Weighted clusters for a compass-type model on the hexagonal pyrochlore lattice, K = (1, 1)

Spins 1/2 with Pauli matrices σ = (X, Y, Z) sit on the infinite hexagonal pyrochlore lattice (corner-sharing tetrahedra on the sites of hexagonal diamond). Its 3D cell has eight sites (A1 to A6, B1, B2), and A2(1,0,0) is A2 shifted by (1,0,0) cells. Each cell's 24 bonds form two symmetry classes:
class 1, K₁ = 1: x-bonds A1–A2, A1–A2(1,0,0), A1–A3, A1–A3(1,1,0), A2–A3, A2–A3(0,1,0); y-bonds A4–A5, A4–A5(−1,0,0), A4–A6, A4–A6(0,1,0), A5–A6, A5–A6(1,1,0) (making sheets)
class 2, K₂ = 1: x-bonds A4–B1, A4–B2, A5–B1, A5–B2(1,0,0), A6–B1, A6–B2(0,−1,0); y-bonds A1–B1, A1–B2(1,0,1), A2–B1, A2–B2(0,0,1), A3–B1, A3–B2(0,−1,1) (making a connected net)
H = Σ K σᵞᵢσᵞⱼ counts each bond once. Here γ is the bond's own axis. Bound the ground-state energy per site, e.

Bounds are rounded outwards (lower ones down, upper ones up). Unless stated otherwise, gaps and percentages come from the printed numbers.

Let k₁, k₂ be the means of ⟨σᵞσᵞ⟩ over each class. Then e = 1.5 k₁ + 1.5 k₂. A symmetry that permutes the bonds' axes permutes X, Y and Z with them, by a rotation that includes time reversal if the permutation is odd. A site's half of its bonds splits by axis into anticommuting sums, with norms (2, 1) at A1 and (1.5, 1.5) at B1. Their squares add, so e ≥ −(3/4)√(2² + 1²) − (1/4)√(1.5² + 1.5²) ≥ −2.2074.

Any state bounds e from above. These repeat a unit along the given cell vectors, perhaps with commuting or disjoint gates on top, so that interval arithmetic can evaluate them on the infinite lattice.
optimized unit | repeated by | e ≤
eight unentangled spins | (1,0,0) (0,1,0) (0,0,1) | −1.1035
eight spins with 24 commuting gates exp(−iθSᶻSᶻ), one a bond, in local axes | (1,0,0) (0,1,0) (0,0,1) | −1.2358
one 16-site cluster | (1,2,0) (1,1,−1) (1,0,0) | −1.1962
one 16-site and one 8-site cluster joined by five 4-site gates | (1,2,0) (1,1,−1) (1,−1,0) | −1.2642

For Anderson's cluster bound, spread one cell's total couplings, 12 for k₁ and 12 for k₂, over the matching terms in a cluster, to make an operator W. Averaged over its symmetry copies, ⟨W⟩ = 8e in the ground state, so e ≥ λ/8 for its lowest eigenvalue λ. The weights can be tuned, and other terms added with weights that cancel over equivalent places, since neither changes that average. These are six of 50 clusters tried with tuned weights, each the best trade-off of bound and simplicity in its size range, except V, picked as a weaker contrast:
I, B1 with four of its six neighbours: B1, A2, A1, A3, A4
II, B1 with its six neighbours: B1, A1, A2, A3, A4, A5, A6
III, B1 with its six neighbours and two further sites: B1, A2, A1, A3, A4, A5, A6, A1(−1,0,0), A3(0,1,0)
IV, a class-2 bond with seven of its eight neighbours and two further sites: A4, B1, A2, A5, A6, A1, A3, A5(−1,0,0), A6(0,1,0), A1(−1,0,0), A3(0,1,0)
V, a tetrahedron with three of its twelve neighbours and four further sites: A4, A5, A6, B1, B2, B2(1,0,0), B2(0,−1,0), A1(0,0,−1), A2(0,0,−1), A3(0,0,−1), B1(0,0,−1)
VI, a class-2 bond with its eight neighbours and three further sites: A4, B1, A2, B2, A2(0,0,−1), A5, A6, A5(−1,0,0), A6(0,1,0), A1, A3, A1(−1,0,0), A3(0,1,0)

The table has certified lower bounds on e, with the number of free weights in brackets. The gap is from a row's best bound to the best trial state's energy, relative to that energy's magnitude, 1.2642.
cluster | sites | bonds by class | equal weights | tuned weights | added pair terms | added four-site terms | gap | seconds
I | 5 | 3+4 | −1.4747 | −1.4308 (3) | −1.4308 (11) | −1.4308 (17) | 13% | 0.2
II | 7 | 6+6 | −1.3819 | none free | none free | none free | 9.3% | 0.2
III | 9 | 9+6 | −1.4137 | −1.3669 (8) | −1.3271 (36) | not run | 5.0% | 2
IV | 11 | 12+6 | −1.4348 | −1.3547 (4) | −1.3246 (22) | not run | 4.8% | 4
V | 11 | 6+12 | −1.5425 | −1.4194 (1) | −1.4194 (3) | not run | 12% | 0.8
VI | 13 | 12+10 | −1.4289 | −1.3512 (13) | not run | not run | 6.9% | 18
On IV, tuned weights close 47% of the gap from −1.4348 and added pair terms 18%. The 9 sites of III beat the 11 of V by 0.0923.

Number the sites of IV from 1 to 11. Each row's terms share its weight evenly.
for | terms | equal weight | mean in a ground state of that W | tuned weight
k₁ | 1–4, 1–5, 3–6, 3–7 | 4 | −0.239 | 6.16
k₁ | 1–8, 1–9, 3–10, 3–11 | 4 | 0.000 | 2.65
k₁ | 4–5, 6–7 | 2 | −0.239 | 2.59
k₁ | 8–9, 10–11 | 2 | −1.000 | 0.6
k₂ | 1–2, 2–3 | 4 | −0.670 | 5.8
k₂ | 2–4, 2–5, 2–6, 2–7 | 8 | −0.670 | 6.2
Equal weights let k₁ be −1.000 on 8–9 but 0.000 on the equivalent 1–8. Tuning gives these two terms the weights 0.30 and 0.66, and both means become −0.267 in a mixture of the tuned W's lowest states. With these rounded weights, interval Cholesky factorization proves W ≥ −10.8410, so e ≥ −1.3552. The table's −1.3547 comes from a separate certificate, with the weights tuned to seven decimals.

That optimum still tells apart operators that the lattice makes equivalent. Added terms equalize the sets (a) and (b) in turn, each the best of up to four tried, using six of the 18 further free weights.
set | added terms | mean just before its turn | weight
(a) | X₁X₄, X₁X₅, Y₃Y₇, Y₃Y₆ | 0.768 | 0.07
(a) | X₁X₈, X₁X₉, Y₃Y₁₁, Y₃Y₁₀ | 0.000 | −2.13
(a) | X₄X₅, Y₆Y₇ | 0.840 | 1.37
(a) | X₈X₉, Y₁₀Y₁₁ | 0.023 | 0.69
(b) | Z₁Z₄, Z₁Z₅, Z₃Z₇, Z₃Z₆ | 0.306 | 0.84
(b) | Z₁Z₈, Z₁Z₉, Z₃Z₁₁, Z₃Z₁₀ | 0.279 | −0.86
(b) | Z₄Z₅, Z₆Z₇ | 0.312 | 0.08
(b) | Z₈Z₉, Z₁₀Z₁₁ | 0.273 | −0.06
The six earlier weights are now 7.49, 0.82, 3.14, 0.55, 4.57, 7.43. With this rounding, W ≥ −10.5965, so e ≥ −1.3246, a gain of 0.0306. With unrounded weights, the two steps bring 94% and 6% of the gain.

So −1.3246 ≤ e ≤ −1.2642, which is 0.1607 to 0.2211 below the unentangled state's −1.1035.
uncertified mean | optimum of cluster IV | best trial state | difference × coefficient in e
k₁ | −0.2618 | −0.2130 | 0.0732
k₂ | −0.6213 | −0.6298 | −0.0128
The last column adds up to 0.0604, which is cluster IV's gap.

Retuning cluster IV, without added terms, at other values of K₂ gives these bounds, beside its uncertified means:
K₂ | e ≥ | k₁ | k₂
0.25 | −0.6816 | −0.32 | −0.53
0.5 | −0.8930 | −0.30 | −0.59
0.75 | −1.1194 | −0.28 | −0.62
1.25 | −1.5957 | −0.25 | −0.65
1.5 | −1.8408 | −0.24 | −0.66
2 | −2.3391 | −0.22 | −0.67
Used as a trial state at another K₂, the original ground state has energy e + (1.5 k₂)(K₂ − 1), which can't be below that row's bound. Since e ≤ −1.2642, K₂ = 2 gives k₂ ≥ (−2.3391 + 1.2642)/1.5 ≥ −0.717 and K₂ = 0.25 gives k₂ ≤ (−0.6816 + 1.2642)/(−1.125) ≤ −0.517.